The lowest band of a two-dimensional electron in a reversing magnetic field

H = −∂²/∂x² + (−i∂/∂y − A(x))² + V(x) acts in the continuum plane. The field B = A′ is −1 for x < 0, −0.5 for 0 < x < 1 and 1 for x > 1, and A(0) = 0. V is −0.5 for 0 < x < 1, and otherwise 0. Enclose E, the bottom of the spectrum.

Bounds are rounded outwards (lower ones down, upper ones up), and the least values of G and the parabolas' minima are rounded down. Gaps come from the printed numbers.

Here A = −x, −½x and x − 1.5 in turn. For ψ = e^(iky)f(x), the potential for f is (A − k)² + V, with lowest level E(k). The commutator of the two velocities gives H ≥ B + V ≥ −1. Dropping the field altogether gives −0.054.

From above, take f = 6 + x − x² on −2 < x < 3, and 0 elsewhere.
x | ∫f² | ∫f′² | ∫Af² | ∫A²f²
−2 to 0 | 496/15 | 62/3 | 292/15 | 1808/105
0 to 1 | 1141/30 | 1/3 | −1141/120 | 331/105
1 to 3 | 496/15 | 62/3 | 44/15 | 632/105
The best k is ⟨A⟩ ≈ 0.1238, with energy 0.4000 + 0.2533 − 0.0153 − 0.1826 (the last from V), so E ≤ 0.456.

At k = 0, for any continuous F, expanding ∫(f′ + Ff)² ≥ 0 bounds E(k) by the least of G = F′ − F² + A² + V.
x | F | G | least
below −1 | −0.34 + 0.9x | 0.7844 + 0.612x + 0.19x² | 0.291
−1 to −0.75 | −0.44 + 0.8x | 0.6064 + 0.704x + 0.36x² | 0.262
−0.75 to −0.5 | −0.47 + 0.76x | 0.5391 + 0.7144x + 0.4224x² | 0.240
−0.5 to −0.25 | −0.49 + 0.72x | 0.4799 + 0.7056x + 0.4816x² | 0.247
−0.25 to 0 | −0.51 + 0.64x | 0.3799 + 0.6528x + 0.5904x² | 0.253
0 to 0.25 | −0.51 + 1.04x | 0.2799 + 1.0608x − 0.8316x² | 0.279
0.25 to 0.5 | −0.45 + 0.8x | 0.0975 + 0.72x − 0.39x² | 0.253
0.5 to 0.75 | −0.39 + 0.68x | 0.0279 + 0.5304x − 0.2124x² | 0.240
0.75 to 1 | −0.36 + 0.64x | 0.0104 + 0.4608x − 0.1596x² | 0.266
1 to 1.25 | −0.04 + 0.32x | 2.5684 − 2.9744x + 0.8976x² | 0.252
1.25 to 1.5 | −0.24 + 0.48x | 2.6724 − 2.7696x + 0.7696x² | 0.249
1.5 to 1.75 | −0.42 + 0.6x | 2.6736 − 2.496x + 0.64x² | 0.265
1.75 to 2 | −0.42 + 0.6x | 2.6736 − 2.496x + 0.64x² | 0.240
2 to 2.25 | −0.42 + 0.6x | 2.6736 − 2.496x + 0.64x² | 0.241
2.25 to 2.5 | −0.33 + 0.56x | 2.7011 − 2.6304x + 0.6864x² | 0.257
above 2.5 | −1.18 + 0.9x | 1.7576 − 0.876x + 0.19x² | 0.755
So E(0) ≥ 0.240, against an uncertified estimate of 0.322.

Outside −3 ≤ k ≤ 2.5, |A − k| ≥ 2.5 for 0 ≤ x ≤ 1. Any zero of A − k then has 2.5 magnetic lengths of uniform field on each side. Cut out with Neumann ends, that oscillator starts above 0.98|B|, and the potential is higher everywhere else, so E(k) ≥ 0.98. In between, E(k) − k² is a minimum of functions linear in k, so it's concave and lies above its chords. Fine step potentials bound E(k) at each node:
k | E(k) ≥ | parabola below E back to the last node (rounded) | its minimum
−3 | 8.463 | – | –
−0.6 | 0.637 | k² + 0.3392k + 0.4805 | 0.637 at −0.6
0 | 0.321 | k² + 0.0733k + 0.3210 | 0.319 at −0.04
0.07 | 0.322 | k² − 0.0557k + 0.3210 | 0.320 at 0.028
0.3 | 0.370 | k² − 0.1613k + 0.3284 | 0.321 at 0.08
1.1 | 0.829 | k² − 0.8263k + 0.5279 | 0.357 at 0.41
2.5 | 0.999 | k² − 3.4786k + 3.4454 | 0.420 at 1.74
The weakest stretch, −0.6 to 0, gives E ≥ 0.319.

Finite elements at k = 0.032 give E ≤ 0.321174. Adding nodes where the bound is weakest, with each E(k) bounded to five places:
nodes | weakest k | lower | gap/max abs(B) | seconds
2 | 0.43 | −3.3 | 3.6 | 0.8
4 | 0.32 | 0.21 | 0.11 | 1
7 | −0.04 | 0.32047 | 7.0e-4 | 2
10 | 0.03 | 0.321122 | 5.2e-5 | 3
With 10 nodes, the parabolas stay above the unrounded upper bound outside [0, 0.04], so any minimizing k lies there.

At k = 0.032, ⟨x⟩ ≈ 0.67, ⟨(A − k)²⟩ ≈ 0.199 and E″ ≈ 1.5, and the regions hold 0.2227, 0.4332 and 0.3441 of the state (uncertified). The band dips at least 0.678 below the bulk Landau level 1.